A screened interlayer exciton

For layers 0.5 apart with screening length r₀ = 1, the attraction is modelled as v = ∫₀^∞ e^(−t) dt/√(r² + 0.25 + t²). In excitonic units the relative motion in the continuum plane has H = −½∇² + V, with V = −v. Enclose E, the lowest level with angular momentum m = 3.

Bounds are rounded outwards (lower ones down, upper ones up), and coefficients so as to lower each tangent and raise the parabola. Gaps and percentages come from the printed numbers.

On radial functions, with measure r dr, H = −½(d²/dr² + (1/r)d/dr) + 4.5/r² + V. Near 0, v ≈ 1.184, and far out v ≈ 1/r − 1.125/r³. Since V ≥ −1/r, the Coulomb level with no nodes, n = 7/2, gives E ≥ −1²/(2·3.5²) = −2/49. V is convex in 1/r, so it lies above its tangent at r = 13, −0.00094 − 0.9815/r. Hence E ≥ −0.00094 − 0.9815²/(2·3.5²) ≥ −0.04027. V is concave in r², so it lies below the parabola −0.093 + 0.0001206r² that touches at r = 16. Its frequency is ω = √0.0002412, so E ≤ −0.093 + 4ω ≤ −0.0308.

The positive function ψ = r³ (r + 0.57)^(0.057) exp(−0.28r) has
  Hψ/ψ = V − 0.0392 + 0.63/r + 0.36596/(r + 0.57) + 0.0268755/(r + 0.57)².
Interval arithmetic shows that this exceeds −0.0406 everywhere, so by Barta's theorem E does too.
Some values, each from the unrounded v:
r | r·v | V | tangent | parabola | Hψ/ψ
0.4 | 0.407 | −1.02 | −2.45 | −0.0930 | 0.923
1 | 0.696 | −0.696 | −0.982 | −0.0929 | 0.139
4 | 0.948 | −0.237 | −0.246 | −0.0911 | −0.0373
7 | 0.980 | −0.140 | −0.141 | −0.0871 | −0.0404
10 | 0.990 | −0.0990 | −0.0991 | −0.0809 | −0.0403
20 | 0.997 | −0.0499 | −0.0500 | −0.0448 | −0.0397
40 | 0.999 | −0.0250 | −0.0255 | 0.100 | −0.0394
70 | 1.00 | −0.0143 | −0.0150 | 0.498 | −0.0393

Temple's E ≥ ⟨H⟩ − variance/(ρ − ⟨H⟩) needs a floor ρ under all but one level of m = 3. The tangent at r = 20, with n = 9/2, gives −0.00028 − 0.9919²/(2·4.5²) ≥ −0.02458. That is used as ρ. The trial φ = r³ (1 + 0.35r)exp(−0.35r) has Hφ = r³ (0.49 − 0.0214375r)exp(−0.35r) + Vφ, so ⟨H⟩ ≈ 0.04083 − 0.08066 = −0.03983, the first term being kinetic, with variance 9.74e-6. Subtracting 9.74e-6/0.0153 gives E ≥ −0.04047.

Lehmann's and Ritz's bounds from r³ (1 + αr)exp(−αr), with a geometric sequence of α chosen afresh in each row. The moments (uncertified) are Ritz's, and the variance is that of the mixture with the highest Temple bound. Gaps are relative to the binding at the best upper bound.
functions | first α | ratio | ⟨r⟩ | ⟨v⟩ | variance | lower | upper | gap/binding | seconds, given the α
1 | 0.35 | – | 13.8 | 0.0807 | 9.7e-6 | −0.04047 | −0.03982 | 0.016 | 0.006
2 | 0.33 | 2 | 14.2 | 0.0788 | 7.5e-7 | −0.040013 | −0.039965 | 0.0012 | 0.007
3 | 0.33 | 1.3 | 14.3 | 0.0788 | 3.6e-7 | −0.039992 | −0.039971 | 5.3e-4 | 0.008
5 | 0.3 | 1.3 | 14.4 | 0.0785 | 1.3e-8 | −0.03997947 | −0.03997909 | 9.5e-6 | 0.01
8 | 0.3 | 1.2 | 14.4 | 0.0785 | 5.4e-10 | −0.0399791276 | −0.0399791221 | 1.4e-7 | 0.02

So −0.0399791276 ≤ E ≤ −0.0399791221. Half of the variance comes from r < 5.0 with one function, and from r < 29 with 8. Relative to the binding energy, the earlier lower bounds fall short of the best upper one by 2.1% (Coulomb), 0.73% (tangent) and 1.6% (Barta).

Varying r₀:
r₀ | tangent | parabola | lower | upper
0.35 | −0.0407 | −0.031 | −0.040604 | −0.040603
0.7 | −0.04051 | −0.0309 | −0.040323 | −0.040322
1 | −0.04027 | −0.0308 | −0.039980 | −0.039979
1.4 | −0.03985 | −0.0306 | −0.039426 | −0.039425
2.8 | −0.03796 | −0.0297 | −0.037170 | −0.037169